Is the CCSD density matrix that of any state? HCB with B–C at 2.4 Å, (8e, 9o)

The model geometry is Cs, with these bond lengths in Å: B–C 1.39; C–H 1.09. Angle: H–C–B 136°. From there B–C is set to 2.4 Å, the pieces moving rigidly. H is the Coulomb Hamiltonian of 8 electrons in the 9 natural orbitals of a ¹A′ CASSCF/cc-pVDZ solution, with 2 inner orbitals (2 a′) kept full. This finite model is defined by its integrals in double precision, and its lower bounds say nothing about the continuum.

Orbitals (Cs labels; main atomic weights):
1 (a′): σ(C–H); H 1s 42%, C 2s 34%
2 (a′): σ(B–C); B 2s 42%, C 2p 26%, C 2s 26%
3 (a′): σ*(B–C); B 2s 53%, C 2s 21%
4 (a″): π(B–C); C 2p 60%, B 2p 39%
5 (a″): π*(B–C); B 2p 60%, C 2p 40%
6 (a′): σ(B–C); C 2p 50%, B 2p 44%
7 (a′): B 2p
8 (a′): σ*(B–C); C 2p 47%, B 2p 44%
9 (a′): σ*(C–H); H 1s 54%, C 2p 32%

The determinant Φ with occupations |222200000⟩ lies at −62.7101 hartree. E is H's lowest singlet eigenvalue, in millihartree (mEh) from there, and −E will be called the correlation energy. Which positivity conditions do the CCSD moments break, and does that take the CCSD energy below E?

Energy bounds are rounded outwards (lower ones down, upper ones up), and the Hartree–Fock, MP2, CCSD and CCSD(T) energies towards E. The bounds' gaps, and the percentages that follow, come from the printed numbers.

⟨H⟩ is linear in the one- and two-electron density matrices (the moments), so its minimum under conditions that every state obeys is a lower bound, here certified in interval arithmetic. The minimizing moments are called the optimum. With annihilators a, occupations n = a†a and their total N, ⟨B†B⟩ ≥ 0 for any linear combination B of monomials aa (D), a†a† (Q) or a†a (G). For aaa (T1) or a†aa (T2), the three-electron terms cancel in ⟨B†B + BB†⟩ ≥ 0. The moments are spin-invariant, and obey the sum rules ⟨X(N − 8)⟩ = ⟨XS_z⟩ = 0 for X = 1 or a†a.

Full CI (2,744 ¹A′ functions) gives a state Ψ with the leading weights |222200000⟩ 0.699, |222020000⟩ 0.149, |220202000⟩ 0.025, |221111000⟩ 0.024, |211201010⟩ 0.010, |220022000⟩ 0.0098. Another singlet lies only about 25 mEh higher, so an optimum may resemble a mixture of states more than Ψ. Ψ proves E ≤ −180.25 and is numerically exact, so a lower bound's gap to that is its own slack. MP2, CCSD (iterated from the CISD amplitudes) and CCSD(T) are floating-point values for the same H, on the restricted Hartree–Fock solution that Φ relaxes to. Its HOMO–LUMO gap is 0.29 hartree. In mEh from Φ, it lies at −12.32, MP2 at −118.30, CCSD at −165.88 and CCSD(T) at −182.46.

The CCSD moments are symmetrized matrix elements between its left (Λ) and right states. They obey the sum rules and give its energy, but since the two states differ, squares need not be positive. Like the optima, they are uncertified. In this selection, n with no arrow counts both spins, and S is an orbital's spin.
rounded mean of | Ψ | CCSD | DQG+T1+T2 | DQG
n₁ | 1.978 | 1.980 | 1.977 | 1.964
n₂ | 1.932 | 1.946 | 1.914 | 1.867
n₃ | 1.827 | 1.874 | 1.782 | 1.740
n₄ | 1.598 | 1.623 | 1.492 | 1.442
n₅ | 0.401 | 0.384 | 0.396 | 0.337
n₆ | 0.141 | 0.087 | 0.234 | 0.359
n₇ | 0.056 | 0.056 | 0.112 | 0.158
n₈ | 0.045 | 0.029 | 0.071 | 0.099
n₉ | 0.022 | 0.021 | 0.023 | 0.033
a†₅↑a†₅↓a₄↓a₄↑ | −0.361 | −0.376 | −0.315 | −0.251
a†₆↑a†₆↓a₃↓a₃↑ | −0.175 | −0.158 | −0.182 | −0.196
a†₇↑a†₇↓a₃↓a₃↑ | −0.101 | −0.105 | −0.105 | −0.120
S₅·S₆ | −0.018 | −0.012 | −0.029 | −0.054
S₃·S₄ | −0.017 | −0.011 | −0.025 | −0.029

An eigenvalue is the least value of a condition's mean square over B with coefficients of norm 1. For the CCSD moments:
condition | eigenvalue | its operator B
D | −0.0092 | 0.55 a₅↓a₅↑ − 0.55 a₆↓a₆↑ + 0.33 a₅↓a₄↑ − 0.33 a₅↑a₄↓ + 0.30 a₄↓a₄↑ + …
Q | −0.010 | 0.64 a†₄↑a†₄↓ − 0.43 a†₄↑a†₅↓ + 0.43 a†₄↓a†₅↑ + 0.35 a†₅↑a†₅↓ − 0.28 a†₃↑a†₃↓ + …
G | −0.020 | 0.48 a†₃↑a₆↑ + 0.48 a†₃↓a₆↓ − 0.38 a†₄↑a₅↑ − 0.38 a†₄↓a₅↓ + 0.17 a†₂↑a₆↑ + …
T1 | −0.0097 | 0.49 a₅↑a₄↓a₃↑ − 0.49 a₅↓a₄↑a₃↑ − 0.30 a₆↑a₃↓a₃↑ + 0.28 a₆↑a₄↓a₄↑ − 0.26 a₈↑a₄↓a₄↑ + …
T2 | −0.017 | 0.41 a†₆↓a₆↑a₃↓ + 0.30 n₆↑a₃↑ − 0.27 a†₆↓a₈↑a₃↓ − 0.23 a†₆↑a₈↑a₃↑ − 0.23 a†₅↓a₆↑a₄↓ + …

CCSD violates D, for example on orbitals 4 [π(B–C)] and 5 [π*(B–C)]. Take B₁ = a₄↓a₄↑, B₂ = a₅↓a₅↑ and B₃ = a₅↓a₄↑.
rounded mean of | Ψ | CCSD
B₁†B₁ = n₄↑n₄↓ | 0.7779 | 0.7989
B₂†B₂ = n₅↑n₅↓ | 0.1796 | 0.1796
B₃†B₃ = n₄↑n₅↓ | 0.0173 | 0.0093
B₁†B₂ = a†₄↑a†₄↓a₅↓a₅↑ | −0.3606 | −0.3762
B₁†B₃ = n₄↑a†₄↓a₅↓ | −0.0157 | −0.0597
B₂†B₃ = n₅↓a†₅↑a₄↑ | 0.0157 | 0.0218
For B = B₁ + 2B₂ + 2B₃, the last column gives ⟨B†B⟩ = 0.7989 + 4×0.1796 + 4×0.0093 − 4×0.3762 − 4×0.0597 + 8×0.0218 = −0.0147, against 0.1859 in Ψ.

CCSD violates Q, for example on orbitals 4 [π(B–C)] and 5 [π*(B–C)]. Take B₁ = a†₅↑a†₅↓, B₂ = a†₄↑a†₄↓ and B₃ = a†₄↑a†₅↓.
rounded mean of | Ψ | CCSD
B₁†B₁ = (1−n₅↑)(1−n₅↓) = 1 − n₅↑ − n₅↓ + n₅↑n₅↓ | 0.7783 | 0.7957
B₂†B₂ = (1−n₄↑)(1−n₄↓) = 1 − n₄↑ − n₄↓ + n₄↑n₄↓ | 0.1800 | 0.1763
B₃†B₃ = (1−n₄↑)(1−n₅↓) = 1 − n₄↑ − n₅↓ + n₄↑n₅↓ | 0.0177 | 0.0061
B₁†B₂ = a₅↓a₅↑a†₄↑a†₄↓ = a†₄↑a†₄↓a₅↓a₅↑ | −0.3606 | −0.3762
B₁†B₃ = −(1 − n₅↓)a†₄↑a₅↑ | 0.0157 | 0.0597
B₂†B₃ = −(1 − n₄↑)a†₅↓a₄↓ | −0.0157 | −0.0218
For B = B₁ + 2B₂ − 2B₃, the last column gives ⟨B†B⟩ = 0.7957 + 4×0.1763 + 4×0.0061 − 4×0.3762 − 4×0.0597 + 8×0.0218 = −0.0439, against 0.1895 in Ψ.

CCSD violates G, for example on orbitals 3 [σ*(B–C)], 4 [π(B–C)], 5 [π*(B–C)] and 6 [σ(B–C)]. Take B₁ = a†₅↑a₃↓ and B₂ = a†₄↑a₆↓.
rounded mean of | Ψ | CCSD
B₁†B₁ = n₃↓(1−n₅↑) = n₃↓ − n₃↓n₅↑ | 0.7425 | 0.7506
B₂†B₂ = (1−n₄↑)n₆↓ = n₆↓ − n₄↑n₆↓ | 0.0278 | 0.0027
B₁†B₂ = a†₃↓a₅↑a†₄↑a₆↓ = a†₃↓a†₄↑a₆↓a₅↑ | 0.0837 | 0.0530
In the last column the cross term's size exceeds the Cauchy–Schwarz limit √(0.7506×0.0027) = 0.0450. For B = B₁ − 11B₂, ⟨B†B⟩ = 0.7506 + 121×0.0027 − 22×0.0530 = −0.0887, against 2.2649 in Ψ.

CCSD violates T1, for example on orbitals 4 [π(B–C)], 5 [π*(B–C)] and 9 [σ*(C–H)]. Take B₁ = a₉↑a₅↓a₅↑, B₂ = a₉↑a₄↓a₄↑ and B₃ = a₉↑a₅↑a₄↓ (braces are anticommutators).
rounded mean of | Ψ | CCSD
{B₁†, B₁} = n₅↑n₅↓n₉↑ + (1−n₅↑)(1−n₅↓)(1−n₉↑) = 1 − n₅↑ − n₅↓ − n₉↑ + n₅↑n₅↓ + n₅↑n₉↑ + n₅↓n₉↑ | 0.7729 | 0.7861
{B₂†, B₂} = n₄↑n₄↓n₉↑ + (1−n₄↑)(1−n₄↓)(1−n₉↑) | 0.1853 | 0.1859
{B₃†, B₃} = n₄↓n₅↑n₉↑ + (1−n₄↓)(1−n₅↑)(1−n₉↑) | 0.0172 | 0.0055
{B₁†, B₂} = [n₉↑ + (1−n₉↑)]a†₅↑a†₅↓a₄↓a₄↑ = a†₅↑a†₅↓a₄↓a₄↑ | −0.3606 | −0.3762
{B₁†, B₃} = −[n₅↑n₉↑ − (1−n₅↑)(1−n₉↑)]a†₅↓a₄↓ = (1 − n₅↑ − n₉↑)a†₅↓a₄↓ | −0.0156 | −0.0599
{B₂†, B₃} = −[n₄↓n₉↑ − (1−n₄↓)(1−n₉↑)]a†₄↑a₅↑ = (1 − n₄↓ − n₉↑)a†₄↑a₅↑ | 0.0157 | 0.0216
For B = 2B₁ + 3B₂ + 5B₃, the last column gives ⟨B†B + BB†⟩ = 4×0.7861 + 9×0.1859 + 25×0.0055 − 12×0.3762 − 20×0.0599 + 30×0.0216 = −0.1094, against 1.0211 in Ψ.

CCSD violates T2, for example on orbitals 3 [σ*(B–C)], 4 [π(B–C)], 5 [π*(B–C)] and 6 [σ(B–C)]. Take B₁ = a†₅↓a₄↑a₃↑, B₂ = a†₅↓a₆↑a₄↑, B₃ = a†₅↓a₅↑a₃↑ and B₄ = a†₄↓a₄↑a₃↑.
rounded mean of | Ψ | CCSD
{B₁†, B₁} = n₃↑n₄↑(1−n₅↓) + (1−n₃↑)(1−n₄↑)n₅↓ = n₅↓ + n₃↑n₄↑ − n₃↑n₅↓ − n₄↑n₅↓ | 0.7458 | 0.7442
{B₂†, B₂} = n₄↑(1−n₅↓)n₆↑ + (1−n₄↑)n₅↓(1−n₆↑) | 0.1993 | 0.2158
{B₃†, B₃} = n₃↑n₅↑(1−n₅↓) + (1−n₃↑)(1−n₅↑)n₅↓ | 0.0226 | 0.0122
{B₄†, B₄} = n₃↑n₄↑(1−n₄↓) + (1−n₃↑)(1−n₄↑)n₄↓ | 0.0097 | 0.0048
{B₁†, B₂} = −[n₄↑(1−n₅↓) − (1−n₄↑)n₅↓]a†₃↑a₆↑ = −(n₄↑ − n₅↓)a†₃↑a₆↑ | 0.0164 | −0.0291
{B₁†, B₃} = [n₃↑(1−n₅↓) − (1−n₃↑)n₅↓]a†₄↑a₅↑ = (n₃↑ − n₅↓)a†₄↑a₅↑ | −0.0186 | −0.0565
{B₁†, B₄} = −[n₃↑n₄↑ − (1−n₃↑)(1−n₄↑)]a†₄↓a₅↓ = (1 − n₃↑ − n₄↑)a†₄↓a₅↓ | 0.0174 | 0.0583
{B₂†, B₃} = [(1−n₅↓) + n₅↓]a†₄↑a†₆↑a₅↑a₃↑ = a†₄↑a†₆↑a₅↑a₃↑ | −0.0485 | −0.0363
{B₂†, B₄} = −[n₄↑ + (1−n₄↑)]a†₄↓a†₆↑a₅↓a₃↑ = −a†₄↓a†₆↑a₅↓a₃↑ | 0.0152 | 0.0021
{B₃†, B₄} = [n₃↑ + (1−n₃↑)]a†₄↓a†₅↑a₅↓a₄↑ = a†₄↓a†₅↑a₅↓a₄↑ | −0.0072 | −0.0017
For B = B₁ + B₂ + 5B₃ − 6B₄, the last column gives ⟨B†B + BB†⟩ = 0.7442 + 0.2158 + 25×0.0122 + 36×0.0048 − 2×0.0291 − 10×0.0565 − 12×0.0583 − 10×0.0363 − 12×0.0021 + 60×0.0017 = −0.1712, against 1.2619 in Ψ.

The lower bounds L are:
conditions | L | gap over −E | seconds
DQ | −2369.00 | 1214% | 0.5
DQG | −235.16 | 30% | 0.5
DQG+T1 | −212.05 | 18% | 1.3
DQG+T1+T2 | −186.69 | 3.6% | 12
Each comes with an identity ⟨H⟩ − L = a sum of squares, which holds for any moments that obey the sum rules. Split by condition, the certificates found give, in mEh:
certificate | moments | D | Q | G | T1 | T2 | rounding | ⟨H⟩ − L
DQ | Ψ | 2151.91 | 36.83 | – | – | – | 0.01 | 2188.75
DQ | CCSD | 2168.85 | 34.27 | – | – | – | 0.00 | 2203.12
DQG | Ψ | 10.87 | 6.29 | 37.73 | – | – | 0.02 | 54.91
DQG | CCSD | 11.17 | 6.53 | 51.59 | – | – | −0.01 | 69.28
DQG+T1 | Ψ | 3.24 | 1.42 | 11.98 | 15.14 | – | 0.02 | 31.80
DQG+T1 | CCSD | 4.30 | 1.97 | 24.07 | 15.83 | – | 0.00 | 46.17
DQG+T1+T2 | Ψ | 0.97 | 0.25 | 0.82 | 0.24 | 4.14 | 0.02 | 6.44
DQG+T1+T2 | CCSD | 1.61 | 0.35 | 3.21 | 0.29 | 15.35 | 0.00 | 20.81

CCSD is at least 14.37 mEh above E (about 8.0% of −E), although no state has its moments. CCSD(T) lies within the last pair of printed bounds, which do not say on which side of E it is. MP2 is at least 61.95 mEh above E (about 34% of −E).